Local energies for the transverse-field Ising model on a graph of six sites and nine bonds

The bonds ⟨ij⟩ are 1–2, 2–3, 2–4, 2–5, 2–6, 3–4, 3–6, 4–5, 5–6. With Pauli matrices, H = Σ J ZᵢZⱼ − Σ h Xᵢ. Enclose the lowest eigenvalue E₀ for
  (a) J = 1; h = 4
  (b) J = −2 on 1–2 and 2 elsewhere; h = 4 on site 1, 3 on site 2 and 2 elsewhere

Bounds are rounded outwards (lower ones down, upper ones up). Percentages come from the rounded numbers as printed.

(a) No off-diagonal element is positive, so by Perron–Frobenius some ground state is nonnegative and has every symmetry. Up to the site permutations (3 4 5 6) and (3 5), and flipping all spins, the amplitudes (with their weights) are ψ₁ on ↑↑↑↑↑↑ (2), ψ₂ on ↓↑↑↑↑↑ (2), ψ₃ on ↑↓↑↑↑↑ (2), ψ₄ on ↑↑↓↑↑↑ (8), ψ₅ on ↓↓↑↑↑↑ (2), ψ₆ on ↓↑↓↑↑↑ (8), ψ₇ on ↑↓↓↑↑↑ (8), ψ₈ on ↑↑↓↓↑↑ (8), ψ₉ on ↑↑↓↑↓↑ (4), ψ₁₀ on ↓↓↓↑↑↑ (8), ψ₁₁ on ↓↑↓↓↑↑ (8), ψ₁₂ on ↓↑↓↑↓↑ (4). The weight w counts the configurations that share an amplitude. H is symmetric for the squared norm Σ wψ², and ⟨H⟩ = Σ wψ(Hψ)/Σ wψ². On the amplitudes, H acts as
  (Hψ)₁ = 9ψ₁ − 4ψ₂ − 4ψ₃ − 16ψ₄
  (Hψ)₂ = −4ψ₁ + 7ψ₂ − 4ψ₅ − 16ψ₆
  (Hψ)₃ = −4ψ₁ − ψ₃ − 4ψ₅ − 16ψ₇
  (Hψ)₄ = −4ψ₁ + 3ψ₄ − 4ψ₆ − 4ψ₇ − 8ψ₈ − 4ψ₉
  (Hψ)₅ = −4ψ₂ − 4ψ₃ + ψ₅ − 16ψ₁₀
  (Hψ)₆ = −4ψ₂ − 4ψ₄ + ψ₆ − 4ψ₁₀ − 8ψ₁₁ − 4ψ₁₂
  (Hψ)₇ = −4ψ₃ − 4ψ₄ − 3ψ₇ − 4ψ₁₀ − 8ψ₁₁ − 4ψ₁₂
  (Hψ)₈ = −8ψ₄ + ψ₈ − 8ψ₁₀ − 8ψ₁₁
  (Hψ)₉ = −8ψ₄ − 3ψ₉ − 8ψ₁₀ − 8ψ₁₂
  (Hψ)₁₀ = −4ψ₅ − 4ψ₆ − 4ψ₇ − 8ψ₈ − 4ψ₉ − ψ₁₀
  (Hψ)₁₁ = −8ψ₆ − 8ψ₇ − 8ψ₈ − ψ₁₁
  (Hψ)₁₂ = −8ψ₆ − 8ψ₇ − 8ψ₉ − 5ψ₁₂
The row sums are −15, −17, −25, −21, −23, −23, −27, −23, −27, −25, −25, −29, so E₀ ≥ −29 (Gershgorin).

For any positive ψ, the lowest level is a weighted average of the entry-by-entry ratios Hψ/ψ, as the overlap of ψ with that nonnegative ground state shows. So the least ratio is a lower bound (Barta), while ⟨H⟩ is an upper bound. ψ = (7, 8, 12, 9, 10, 10, 13, 10, 13, 11, 11, 15) gives Hψ = (−161, −172, −288, −225, −246, −250, −315, −238, −319, −275, −275, −363), with ratios of about −23, −21.5, −24, −25, −24.6, −25, −24.23, −23.8, −24.54, −25, −25, −24.2. The least gives E₀ ≥ −25, and ⟨H⟩ = (−2254 − 2752 − 6912 − 16200 − 4920 − 20000 − 32760 − 19040 − 16588 − 24200 − 24200 − 21780)/(98 + 128 + 288 + 648 + 200 + 800 + 1352 + 800 + 676 + 968 + 968 + 900) ≤ −24.4832.

ψ = (32, 35, 56, 44, 48, 49, 62, 48, 63, 54, 54, 72) gives Hψ = (−780, −859, −1368, −1076, −1180, −1203, −1522, −1168, −1549, −1326, −1326, −1752), with ratios of about −24.375, −24.54, −24.43, −24.45, −24.58, −24.55, −24.55, −24.33, −24.59, −24.56, −24.56, −24.33. The least gives E₀ ≥ −1549/63 ≥ −24.5874, and ⟨H⟩ = (−49920 − 60130 − 153216 − 378752 − 113280 − 471576 − 754912 − 448512 − 390348 − 572832 − 572832 − 504576)/(2048 + 2450 + 6272 + 15488 + 4608 + 19208 + 30752 + 18432 + 15876 + 23328 + 23328 + 20736) ≤ −24.4945.

Hence −24.5874 ≤ E₀ ≤ −24.4945, a gap of 0.48% of the trial energy's depth below the best unsymmetrized configuration (at −5). Numerically (uncertified) E₀ ≈ −24.4948, so the lower bound has over 99% of the slack.

(b) Now
  (Hψ)₁ = 14ψ₁ − 4ψ₂ − 3ψ₃ − 8ψ₄
  (Hψ)₂ = −4ψ₁ + 18ψ₂ − 3ψ₅ − 8ψ₆
  (Hψ)₃ = −3ψ₁ + 2ψ₃ − 4ψ₅ − 8ψ₇
  (Hψ)₄ = −2ψ₁ + 2ψ₄ − 4ψ₆ − 3ψ₇ − 4ψ₈ − 2ψ₉
  (Hψ)₅ = −3ψ₂ − 4ψ₃ − 2ψ₅ − 8ψ₁₀
  (Hψ)₆ = −2ψ₂ − 4ψ₄ + 6ψ₆ − 3ψ₁₀ − 4ψ₁₁ − 2ψ₁₂
  (Hψ)₇ = −2ψ₃ − 3ψ₄ − 2ψ₇ − 4ψ₁₀ − 4ψ₁₁ − 2ψ₁₂
  (Hψ)₈ = −4ψ₄ − 2ψ₈ − 4ψ₁₀ − 7ψ₁₁
  (Hψ)₉ = −4ψ₄ − 10ψ₉ − 4ψ₁₀ − 7ψ₁₂
  (Hψ)₁₀ = −2ψ₅ − 3ψ₆ − 4ψ₇ − 4ψ₈ − 2ψ₉ − 6ψ₁₀
  (Hψ)₁₁ = −4ψ₆ − 4ψ₇ − 7ψ₈ + 2ψ₁₁
  (Hψ)₁₂ = −4ψ₆ − 4ψ₇ − 7ψ₉ − 6ψ₁₂
The row sums are −1, 3, −13, −13, −17, −9, −17, −17, −25, −21, −13, −21, so E₀ ≥ −25.

ψ = (1, 1, 2, 2, 2, 2, 3, 2, 5, 3, 2, 4) gives Hψ = (−12, −8, −31, −33, −39, −23, −44, −38, −98, −58, −30, −79), with ratios of about −12, −8, −15.5, −16.5, −19.5, −11.5, −14.67, −19, −19.6, −19.33, −15, −19.75. The least gives E₀ ≥ −79/4 = −19.75, and ⟨H⟩ = (−24 − 16 − 124 − 528 − 156 − 368 − 1056 − 608 − 1960 − 1392 − 480 − 1264)/(2 + 2 + 8 + 32 + 8 + 32 + 72 + 32 + 100 + 72 + 32 + 64) = −997/57 ≤ −17.4912.

ψ = (2, 2, 5, 5, 6, 4, 7, 6, 17, 9, 5, 13) gives Hψ = (−35, −22, −76, −89, −110, −73, −121, −103, −317, −164, −76, −241), with ratios of about −17.5, −11, −15.2, −17.8, −18.33, −18.25, −17.29, −17.17, −18.65, −18.22, −15.2, −18.54. The least gives E₀ ≥ −317/17 ≥ −18.6471, and ⟨H⟩ = (−140 − 88 − 760 − 3560 − 1320 − 2336 − 6776 − 4944 − 21556 − 11808 − 3040 − 12532)/(8 + 8 + 50 + 200 + 72 + 128 + 392 + 288 + 1156 + 648 + 200 + 676) ≤ −17.9979.

Hence −18.6471 ≤ E₀ ≤ −17.9979, a gap of 8.1% of the trial energy's depth below the best unsymmetrized configuration (at −10). Numerically E₀ ≈ −18.0978, so the lower bound has 85% of the slack.